Relaxation rate of a birth–death process with self-repressed production

A count n = 0, 1, 2, … rises by one at rate b(n) = 0.1n(n − 1) + 40/(n + 6) (pairwise autocatalysis + self-repressed production) and falls by one at rate d(n) = 0.02n(n − 1)(n − 2) + 6 min(n, 4) (three-body loss + service). Bound the generator's gap Δ, with no cut-off on n.

Bounds are rounded outwards (lower ones down, upper ones up). Percentages come from the printed bounds.

For any observable f, the differences f(n+1) − f(n) decay under a tridiagonal matrix whose row n is −d(n), a(n) = b(n) + d(n+1), −b(n+1). Constants drop out, so its lowest level is Δ. A positive trial vector with successive ratios v(n) gives Chen's Barta-type bound Δ ≥ inf κ(n), κ = a(n) − d(n)/v(n−1) − b(n+1)v(n).
With v = 1, κ = (3n⁴ + 26n³ − 43n² − 546n + 2000)/[50(n + 6)(n + 7)] for n ≥ 4, and runs 146/21, 228/35, 6.28, 6.20, 78/275, 83/165, 0.856, …. Its least value is at n = 4, so Δ ≥ 78/275.
With v = 11/8, κ = (24n⁵ + 339n⁴ + 98n³ + 13541n² + 255438n + 989600)/[4400(n + 6)(n + 7)] for n ≥ 4, and runs 101/21, 6.20, 7.66, 9.20, 4.85, 5.00, …. Its least value is at n = 0, so Δ ≥ 101/21.

From π(n+1)/π(n) = b(n)/d(n+1), the equilibrium π runs 0.353, 0.392, 0.187, 0.054, 0.011, 0.0023, …, with median 1. Hardy's inequality gives Δ ≥ 1/(4B), where B is the largest product of a tail's probability and the resistance Σ1/(πb) between it and the median. From the unrounded π, the largest on each side are 1/b(0) = 3/20 for n = 0 and 0.254 × 0.446 for n ≥ 2. So Δ ≥ 1/(4 × 0.15) ≥ 1.66.

To force κ ≥ x, take p(n) = b(n+1)v(n) from the pivots p(n) = a(n) − x − b(n)d(n)/p(n−1). Long values of b, d and a are shown to five digits, but used unrounded:
n | b | d | a | p at x = 6.4, rounded down | at 6.5, up
0 | 20/3 | 0 | 38/3 | 6.26 | 6.17
1 | 40/7 | 6 | 124/7 | 5.83 | 5.66
2 | 5.2 | 12 | 23.32 | 6.21 | 5.8
3 | 227/45 | 18.12 | 6643/225 | 8.4 | 7.27
4 | 5.2 | 24.48 | 30.4 | 8.84 | 6.4
5 | 62/11 | 25.2 | 1762/55 | 9.56 | 3.35
6 | 19/3 | 26.4 | 518/15 | 10.6 | −21.8
7 | 473/65 | 28.2 | 37.997 | 12.2 | –
8 | 296/35 | 30.72 | 7444/175 | – | –
As p(7) ≥ (7/5)b(8), continue with v = 7/5. Then κ(8 + j) − 6.4 ≥ (2j⁵ + 107j⁴ + 2140j³ + 19401j² + 69950j + 28000)/[350(j + 14)(j + 15)] ≥ 0, so Δ ≥ 6.4. The pivot −21.8 shows that a finite block has a level at or below 6.5, so Δ ≤ 6.5.

The same two tests, with x optimized:
pivots kept | tail v | Δ ≥ | Δ ≤ | width over the best upper bound | seconds
2 | 13/9 | 5.31 | 8.82 | 55% | 0.1
4 | 17/10 | 6.367 | 6.84 | 7.4% | 0.1
6 | 8/5 | 6.390 | 6.52 | 2.0% | 0.1
9 | 5/4 | 6.4154 | 6.431 | 0.24% | 0.1
11 | 11/10 | 6.41713 | 6.4199 | 0.043% | 0.1
13 | 1 | 6.41735 | 6.41772 | 0.0058% | 0.1
15 | 1 | 6.41735 | 6.41741 | <0.001% | 0.1

So 6.41735 ≤ Δ ≤ 6.41741, a width of under 0.001% of the upper bound. Hardy reaches 26% of that bound, and v = 11/8 reaches 75%. The test function n has ⟨b⟩/Var n ≈ 5.91/0.908, about 1.01 times that bound (uncertified).